15 free fermions in a heptomino

· A · ·
B C D E
F G · ·

A to G are unit squares. Spinless fermions fill the lowest 15 levels λₙ of the continuum −∇² in their union, which has hard walls. Bound each level and the total energy. Which level is sin πx sin πy?

Bounds are rounded outwards (lower ones down, upper ones up). Gaps and percentages come from the printed bounds.

With area 7, the Li–Yau bound on the sum is 2π×15²/7 ≥ 201.9. Cutting the region into rectangles, and freeing each side that isn't entirely wall, lowers every level. A rectangle's levels are π² times the sum of (half-waves/length)² along x and y:

piece | size | hard on | levels/π²
A | 1×1 | left, right, top | 1 + (1/2)² = 5/4; too high: 1 + (3/2)² = 13/4
BCFG | 2×2 | left, bottom | (1/4)² + (1/4)² = 1/8; (1/4)² + (3/4)² = 5/8; (3/4)² + (1/4)² = 5/8; (3/4)² + (3/4)² = 9/8; (1/4)² + (5/4)² = 13/8; (5/4)² + (1/4)² = 13/8; (3/4)² + (5/4)² = 17/8; (5/4)² + (3/4)² = 17/8; (1/4)² + (7/4)² = 25/8; (5/4)² + (5/4)² = 25/8; (7/4)² + (1/4)² = 25/8; too high: (3/4)² + (7/4)² = 29/8
DE | 2×1 | right, bottom, top | (1/4)² + 1 = 17/16; (3/4)² + 1 = 25/16; (5/4)² + 1 = 41/16; too high: (1/4)² + 2² = 65/16

Hard partitions raise every level:

piece | size | levels/π²
A | 1×1 | 1 + 1 = 2; too high: 1 + 2² = 5
BCFG | 2×2 | (1/2)² + (1/2)² = 1/2; (1/2)² + 1 = 5/4; 1 + (1/2)² = 5/4; 1 + 1 = 2; (1/2)² + (3/2)² = 5/2; (3/2)² + (1/2)² = 5/2; 1 + (3/2)² = 13/4; (3/2)² + 1 = 13/4; (1/2)² + 2² = 17/4; 2² + (1/2)² = 17/4; too high: (3/2)² + (3/2)² = 9/2
DE | 2×1 | (1/2)² + 1 = 5/4; 1 + 1 = 2; (3/2)² + 1 = 13/4; (1/2)² + 2² = 17/4; too high: 1 + 2² = 5

Crouzeix–Raviart levels μₙ on triangles of diameter at most h give 1/λₙ ≤ 1/μₙ + (0.1893h)² (Liu). This proves λ₂₁ ≥ 48.4, which lets the Lehmann–Goerisch method turn 20 piecewise polynomial Ritz functions into lower bounds. Level by level, there are four lower bounds and two upper ones:

n | ≥ cut | ≥ enclosing 4×3 box | ≥ Liu | ≥ Lehmann | ≤ Ritz | ≤ partitioned
1 | 1.23 | 1.71 | 4.30 | 4.3316 | 4.3317 | 4.94
2 | 6.16 | 3.56 | 8.64 | 8.7287 | 8.7288 | 12.34
3 | 6.16 | 5.00 | 11.55 | 11.6364 | 11.6365 | 12.34
4 | 10.48 | 6.64 | 12.21 | 12.2828 | 12.2829 | 12.34
5 | 11.10 | 6.85 | 14.68 | 14.7954 | 14.7955 | 19.74
6 | 12.33 | 9.93 | 15.99 | 16.1152 | 16.1153 | 19.74
7 | 15.42 | 10.48 | 19.60 | 19.7392 | 19.7393 | 19.74
8 | 16.03 | 10.96 | 22.30 | 22.5641 | 22.5643 | 24.68
9 | 16.03 | 12.33 | 22.95 | 23.2154 | 23.2156 | 24.68
10 | 20.97 | 14.25 | 26.49 | 26.8151 | 26.8154 | 32.08
11 | 20.97 | 15.42 | 28.18 | 28.5310 | 28.5314 | 32.08
12 | 25.29 | 16.51 | 31.35 | 31.7358 | 31.7366 | 32.08
13 | 30.84 | 18.16 | 34.63 | 35.1265 | 35.1276 | 41.95
14 | 30.84 | 19.73 | 36.62 | 37.3120 | 37.3141 | 41.95
15 | 30.84 | 19.80 | 37.90 | 38.7245 | 38.7264 | 41.95

Below, bracketing sums the cut and partitioned columns, and the finer Liu row and the last row sum theirs. The other rows are separate runs. Rows with a polynomial degree use Lehmann–Goerisch and Ritz, on meshes that are plain or graded towards the re-entrant corners. Liu's totals are compared with the last upper bound.

method | size | total ≥ | total ≤ | gap/upper | time
bracketing | 3 and 3 pieces | 254 | 373 | 32% | –
Liu, h = 0.35 | 308 edges | 279.7 | – | 16% | 50 ms
Liu, h = 0.088 | 5264 edges | 327.3 | – | 1.3% | 0.7 s
degree 2 | 85 functions | no bound, as Ritz value 20 is 53.29 | 354.2 | – | 9 ms
degree 3 | 211 functions | 307 | 334 | 8.1% | 30 ms
degree 3, graded | 517 functions | 323.5 | 332.7 | 2.8% | 60 ms
degree 5, graded | 2371 functions | 331.6537 | 331.6614 | 0.0023% | 0.3 s

The function sin πx sin πy vanishes on every grid line, so 2π² = 19.739… is an exact level. Only the enclosure of λ₇ contains it, so it is that level, and simple. It has 7 nodal domains, which is all that Courant's theorem allows.